Lowest level of a quantum-well structure with 200 meV barriers

In this cross-section the outer rectangles reach to infinity. The inner columns are 8, 3 and 3 nm wide, and the inner rows, from the top, 4, 4 and 3 nm high.

  1    2    3    4    5
 [6]  [7]  [8]   9   10
 11   12  [13] [14]  15
 16  [17] [18] [19] [20]
 21   22   23   24   25

Brackets mark the well material, with V = 0 and effective mass m = 0.1. Elsewhere V = 200 meV and m = 0.1. Bound the lowest level E of −∇·c∇ + V in the plane, where c = (38.1/m) meV·nm², and its binding energy below the continuum of the quantum wells. Then bound the probabilities of some well-occupied rectangles.

Bounds, including those on the binding energy and probabilities, are rounded outwards (lower ones down, upper ones up). Gaps, binding energies and the probabilities' ranges come from the printed bounds.

In meV and nm, c = 381.0 throughout. Motion along any one column or row costs at least that line's one-dimensional lowest level ε.

line | well widths | ε ≥
column 1, 6, 11, 16, 21 | 4 nm | 77.2
column 2, 7, 12, 17, 22 | 4 nm and 3 nm | 76.2
column 3, 8, 13, 18, 23 | 11 nm | 19.7
column 4, 9, 14, 19, 24 | 7 nm | 38.6
column 5, 10, 15, 20, 25 | 3 nm | 101.9
row 1, 2, 3, 4, 5 | no well | 200
row 6, 7, 8, 9, 10 | unbounded | 0
row 11, 12, 13, 14, 15 | 6 nm | 47.6
row 16, 17, 18, 19, 20 | unbounded | 0
row 21, 22, 23, 24, 25 | no well | 200

The outermost lines put the continuum's edge between 77.212 and 77.213. With ε as the potential along the other axis, and c throughout, the adiabatic bound is E ≥ 55.6 by columns and 41.9 by rows. Hard walls around a 6×7 nm rectangle give E ≤ 381.0×85π²/1764 ≤ 181.2, too high to show binding.

Hersch's method gives each shared border its own number p, and adds p∫ψ² over that border to the energy on one side and −p∫ψ² on the other, which changes nothing in total. Each rectangle then separates into intervals with these Robin coefficients at their ends (c∂ψ/∂n + pψ = 0), and E is at least the lowest rectangle's level. The table gives each interval's two coefficients and its ground state, with rounded constants and coordinates measured within the rectangle, and adds up the exact levels, each rounded down.

rectangle | x ends: ground state | y ends: ground state | level ≥
1 | (open, −82): exp(0.215x) | (−212, open): exp(−0.556y) | 200 − 17.7 − 118.0 = 64.3
2 | (82, 10): cos(0.145x − 0.98) | (−234, open): exp(−0.614y) | 200 + 7.9 − 143.8 = 64.1
3 | (−10, 156): cos(0.289x + 0.091) | (−254, open): exp(−0.667y) | 200 + 31.7 − 169.4 = 62.3
4 | (−156, 152): cosh(0.410(3−x) + 2.1) | (−166, open): exp(−0.436y) | 200 − 64.2 − 72.4 = 63.4
5 | (−152, open): exp(−0.399x) | (−170, open): exp(−0.446y) | 200 − 60.7 − 75.9 = 63.4
6 | (open, −74): exp(0.194x) | (222, 212): cos(0.451y − 0.91) | −14.4 + 77.3 = 62.9
7 | (74, −40): sinh(0.0866x + 0.48) | (128, 234): cos(0.415y − 0.68) | −2.9 + 65.4 = 62.5
8 | (40, 152): cos(0.368x − 0.28) | (−48, 254): sin(0.171(4−y) + 0.25) | 51.5 + 11.1 = 62.6
9 | (−152, 182): sinh(0.391(3−x) + 1.2) | (−172, 166): cosh(0.452(4−y) + 2.0) | 200 − 58.4 − 77.9 = 63.7
10 | (−182, open): exp(−0.478x) | (−140, 170): sinh(0.363(4−y) + 1.1) | 200 − 87.0 − 50.4 = 62.6
11 | (open, −28): exp(0.0735x) | (−14, −222): cosh(0.594y − 0.062) | 200 − 2.1 − 134.6 = 63.3
12 | (28, −158): cosh(0.415x + 0.18) | (−100, −128): cosh(0.434y − 0.70) | 200 − 65.8 − 71.7 = 62.5
13 | (158, 24): cos(0.350x − 0.87) | (22, 48): cos(0.206y − 0.27) | 46.5 + 16.1 = 62.6
14 | (−24, 202): sin(0.286(3−x) + 0.50) | (18, 172): sin(0.290(4−y) + 0.57) | 31.2 + 32.0 = 63.2
15 | (−202, open): exp(−0.530x) | (−110, 140): sinh(0.281(4−y) + 1.0) | 200 − 107.1 − 30.1 = 62.8
16 | (open, −252): exp(0.661x) | (98, 14): cos(0.286y − 0.73) | 200 − 166.7 + 31.2 = 64.5
17 | (252, −92): sinh(0.236x + 0.37) | (224, 100): cos(0.469y − 0.90) | −21.3 + 83.8 = 62.5
18 | (92, 4): cos(0.262x − 0.75) | (242, −22): sin(0.311y + 0.45) | 26.1 + 36.7 = 62.8
19 | (−4, 94): cos(0.247x + 0.042) | (244, −18): sin(0.320y + 0.46) | 23.2 + 39.0 = 62.2
20 | (−94, open): exp(−0.247x) | (218, 110): cos(0.475y − 0.88) | −23.2 + 85.8 = 62.6
21 | (open, −206): exp(0.541x) | (open, −98): exp(0.257y) | 200 − 111.4 − 25.3 = 63.3
22 | (206, −56): sinh(0.123x + 0.23) | (open, −224): exp(0.588y) | 200 − 5.9 − 131.7 = 62.4
23 | (56, 0): cos(0.206(3−x)) | (open, −242): exp(0.635y) | 200 + 16.2 − 153.8 = 62.4
24 | (0, 66): cos(0.221x) | (open, −244): exp(0.640y) | 200 + 18.6 − 156.3 = 62.3
25 | (−66, open): exp(−0.173x) | (open, −218): exp(0.572y) | 200 − 11.5 − 124.8 = 63.7

Hence E ≥ 62.2, set by rectangle 19. Subdividing tightens this. Each row below uses the optimal p on its grid for the lower bound, and Rayleigh–Ritz with piecewise biquadratic functions for the upper one. Those end in exponential tails.

parts per inner side | per open side | numbers p | lower | upper | gap/binding | time
1 | 1 | 40 | 62.81 | 65.92 | 25% | 10 ms
2 | 2 | 180 | 63.91 | 64.81 | 7.2% | 30 ms
4 | 4 | 760 | 64.42 | 64.66 | 1.9% | 80 ms
8 | 8 | 3120 | 64.580 | 64.640 | 0.48% | 0.4 s
16 | 17 | 13284 | 64.622 | 64.638 | 0.13% | 2.6 s

It binds by 12.574 to 12.591 meV (the table divides by the first), where the adiabatic bound allows 21.7 and the certificate 15.1.

Add a potential ±v where the ground state has probability P. As a trial state it gives E(±v) ≤ E ± vP, so with E ≤ 64.638, Hersch's lower bounds on E(+v) and E(−v) confine P.

place | v | E(+v) ≥ | E(−v) ≥ | proved range of P | best trial state
13 | 5 | 65.635 | 63.484 | 19.9% to 23.1% | 21.5%
14 | 5 | 65.385 | 63.736 | 14.9% to 18.1% | 16.5%
18 | 5 | 65.145 | 63.987 | 10.1% to 13.1% | 11.6%
19 | 5 | 65.100 | 64.031 | 9.2% to 12.2% | 10.7%
the barrier | 5 | 65.245 | 63.899 | 12.1% to 14.8% | 13.5%